Delsarte–Yudin and Cohn–Woo three-point bounds for 6 axes on ℝP³ with the logarithmic repulsion −ln r

N = 6 undirected axes in ℝ⁴ act as classical particles. Two at an angle θ have the distance r = sin θ. (As unit quaternions they are orientations of a rigid body, and θ is half the rotation angle.) The energy E sums −ln r over all 15 pairs, and E₀ is its minimum.

Bounds are rounded outwards (lower ones down, upper ones up). The percentages that pairs and triples leave or close come from the printed bounds.

With t = cos²θ, a pair has f(t) = −½ ln(1 − t). The zonal polynomials of ℝP³ are P₁ = (4t − 1)/3, P₂ = (16t² − 12t + 1)/5, P₃ = (64t³ − 80t² + 24t − 1)/7, P₄ = (256t⁴ − 448t³ + 240t² − 40t + 1)/9, … By the addition theorem, each structure factor S_k = 1 + (1/3) Σ_pairs P_k(t) is a sum of squares. For h = Σ c_k P_k,
E = 18 c₀ − 3 h(1) + Σ_pairs (f − h) + 3 Σ_(k≥1) c_k S_k,
so E₀ ≥ 18 c₀ − 3 h(1) if h ≤ f and c₁, c₂, … ≥ 0.

Where should h touch f? The uniform moments are ⟨t^j⟩ = 1/4, 1/8, … If S₁ to S_m vanished, a particle's 5 partners would have Σ t^j = 6⟨t^j⟩ − 1 = 1/2, −1/4, … up to j = m. Rule m, the Gauss or Radau quadrature for these sums, puts w partners at each root t of a polynomial. As f's derivatives are nonnegative, its Hermite interpolant there is an h ≤ f. Each has c_k ≥ 0, and proves E₀ ≥ 3 Σ w f. The last column is the rule's own 1 + Σ w P_(m+1)(t), which no real configuration can make negative. All entries are calculated from the unrounded t and w.
m | polynomial | t (w) | f(t) | lower bound | S_(m+1)
1 | 10t − 1 | 1/10 (5) | 0.05268 | 0.7902 | 0.96
At m = 2, the rule has a root outside (0, 1). Rule 1 has S₃ = 1.5, S₄ = 0.43, S₅ = 1.4, S₆ = 0.80, S₇ = 0.96, and nothing negative up to k = 12, so by duality those degrees add nothing.

The tangent at t = 0.1 is, to 5 decimals,
h = 0.05268 + 0.55556(t − 0.1)
= −0.00288 + 0.55556t
= 0.13601 + 0.41667 P₁.
Here f − h = (t − 0.1)² f⁽²⁾(ξ)/2 ≥ 0, h(1) = 0.55268 and E₀ ≥ 0.790.

Rule 1 needs equiangular axes with Σ_z (x·z)(z·y) = (3/2) x·y. Among the 4 triangles on a pair, positive minus negative products of cosines would number (−1/2)/√t = −1.5811, so 1.209 would be positive, which isn't an integer. About one particle, each of its partners would see others at azimuthal cosines 0.24 (×1.209), −0.462 (×2.791), so (from the unrounded values) their structure factors on S² would start 0, 0, 1.85, 0.58, 0.94, 1.93.

For three distinct particles x, y, z let u = x·y, v = x·z, p = y·z − uv and q = (1 − u²)(1 − v²). The zonal polynomials of the azimuths about x become Q₀ = 1, Q₁ = p, Q₂ = (3p² − q)/2, Q₃ = (5p³ − 3pq)/2, Q₄ = (35p⁴ − 30p²q + 3q²)/8, Q₅ = (63p⁵ − 70p³q + 15pq²)/8, … Averaged over triples, for i, j of the parity of k, M_k[i, j] = 4⟨u^i v^j Q_k⟩ + ⟨u^(i+j) (1 − u²)^k⟩ is positive semidefinite, by the same addition theorem, and the Gram determinant requires q ≥ p². A semidefinite program adds this up to total degree D, and interval arithmetic verifies its bound.
D | moments | nearest shells t (w) with w > 0.06, uncertified | lower bound | seconds
8 | 14 | 0.1 (5) | no gain | 0.2
12 | 33 | 0.1 (5) | no gain | 0.4
16 | 63 | 0.1 (5) | no gain | 0.9
20 | 107 | 0.1 (5) | no gain | 4.2

The best of 1000 numerical descents has, numerically, the same distances around every particle. Its pairs lie at t = 0.073 (×12), 0.211 (×3), where f = 0.03789, 0.1187 (at the unrounded t). Its verified energy gives 0.7902 ≤ E₀ ≤ 0.8108. Random positions average 2.897, so the correlation energy (the amount that the upper bound saves) is 2.086. Pairs alone leave 0.99% of the correlation energy. Triples close 0% of that at D = 8, 0% at D = 12, 0% at D = 16 and 0% at D = 20, leaving 0.99%.